11 repelling beads joined by 10 springs into a tree

Classical beads a to k move in three dimensions. Each of the springs ab, bc, bi, bj, bk, cd, cf, ch, de, fg has the energy r²/2, and each of the 55 pairs of beads adds 1/r, r being their distance. Springs can cross. Enclose the lowest energy E₀.

Bounds are rounded outwards (lower ones down, upper ones up), the best c down, and energies in other dimensions up. Unless stated otherwise, gaps come from the printed bounds.

For any w > 0, 1/r ≥ m(w) − wr²/2 with m = (3/2)w^(1/3), and equality at w = 1/r³. Giving each pair a weight w leaves Σ m(w) plus a quadratic form in the positions, with the matrix Ω = L − L(w), where L is the springs' graph Laplacian and L(w) that of the weights. So Ω ⪰ 0 proves E₀ ≥ Σ m(w).

Equal weights. The degrees are 1, 5, 4, 2, 1, 2, 1, 1, 1, 1, 1, and det(λ − L) = λ(λ − 1)³(λ² − 3λ + 1)(λ⁵ − 14λ⁴ + 65λ³ − 115λ² + 70λ − 11). Its lowest nonzero root, 0.2389, must cover the eigenvalue 11w of L(w), so w = 0.02171 (rounded down) and E₀ ≥ 23.01.

Paths. There are 10, 18, 18, 9 pairs at graph distances D = 1, 2, 3, 4. Try w = c/D³. By Cauchy–Schwarz a pair's r² is at most D times the sum of r² along a shortest path, so it loads each spring there by c/D², shared equally among such paths. The loads, divided by c, are
bc: 1 + 7/4 + 14/9 + 8/16 = 4.8056
cd cf: 1 + 4/4 + 8/9 + 5/16 = 3.2014
ab bi bj bk: 1 + 4/4 + 3/9 + 2/16 = 2.4583
ch: 1 + 3/4 + 6/9 = 2.4167
de fg: 1 + 1/4 + 3/9 + 5/16 = 1.8958
Loads up to 1 keep Ω ⪰ 0, so c ≈ 0.2081. The unrounded c gives m ≈ 0.8889, 0.4444, 0.2963, 0.2222 and E₀ ≥ 24.22. Testing Ω directly allows c = 0.3333, for 28.34.

Free weights. E is convex in the Gram matrix of the beads, so its minimum in 10 dimensions is easy to find, and its unrounded distances give the best w, here rounded down.
pairs | D | r | w | m | r in 3D
ab bi bj bk | 1 | 1.364 | 0.393 | 1.0987 | 1.36–1.37
bc | 1 | 2.058 | 0.114 | 0.7273 | 2.08
cd cf | 1 | 1.572 | 0.257 | 0.9537 | 1.57
ch | 1 | 1.288 | 0.467 | 1.1638 | 1.28
de fg | 1 | 1.211 | 0.563 | 1.2386 | 1.21
ac ci cj ck | 2 | 2.921 | 0.0401 | 0.5134 | 2.85–3.02
ai aj ak ij ik jk | 2 | 2.007 | 0.123 | 0.7460 | 1.74–2.54
bd bf | 2 | 3.217 | 0.03 | 0.4661 | 3.24
bh | 2 | 2.769 | 0.0471 | 0.5417 | 2.79
ce cg | 2 | 2.782 | 0.0464 | 0.5390 | 2.78
df | 2 | 2.406 | 0.0717 | 0.6232 | 2.39
dh fh | 2 | 2.133 | 0.103 | 0.7031 | 2.11
ad af di dj dk fi fj fk | 3 | 3.962 | 0.016 | 0.3780 | 3.72–4.41
ah hi hj hk | 3 | 3.531 | 0.0227 | 0.4247 | 3.03–3.89
be bg | 3 | 4.309 | 0.0124 | 0.3472 | 4.34
dg ef | 3 | 3.414 | 0.0251 | 0.4392 | 3.39
eh gh | 3 | 3.166 | 0.0315 | 0.4737 | 3.14
ae ag ei ej ek gi gj gk | 4 | 4.977 | 0.00811 | 0.3014 | 4.58–5.56
eg | 4 | 4.235 | 0.0131 | 0.3536 | 4.20
Ω has the diagonal 0.127, 3.182, 2.652, 0.886, 0.276, 0.886, 0.276, 0.126, 0.127, 0.127, 0.127, and exact elimination finds only the positive pivots 0.127, 0.280, 0.920, 0.589, 0.005, 0.07, 0.0006, 0.0005, 0.003, 0.002. So E₀ ≥ 31.78. Weights of 14 digits (<0.01 s) give 31.81, and with the best of 150 descents in 3D,
31.81 ≤ E₀ ≤ 31.99.

Relative to the upper bound, the gap is 28% with equal weights, 24% with paths, 11% with the best c and 0.56% with free weights. The relaxed optimum spans 6 dimensions (numerically), with Σx² = 34.9, 11.9, 2.65, 2.01, 2.01, 2.01 along its principal axes. The trial has Σx² = 35.9, 14.5, 5.75. Of the gap, from unrounded values, 0.1% is the quadratic form Ω, and the tangents lose 99.9%, led by the rows of ai (72.5%), ad (9.0%) and ah (8.5%). The best energies found in 1D (38.92) and in 2D (32.68) obey the same bound.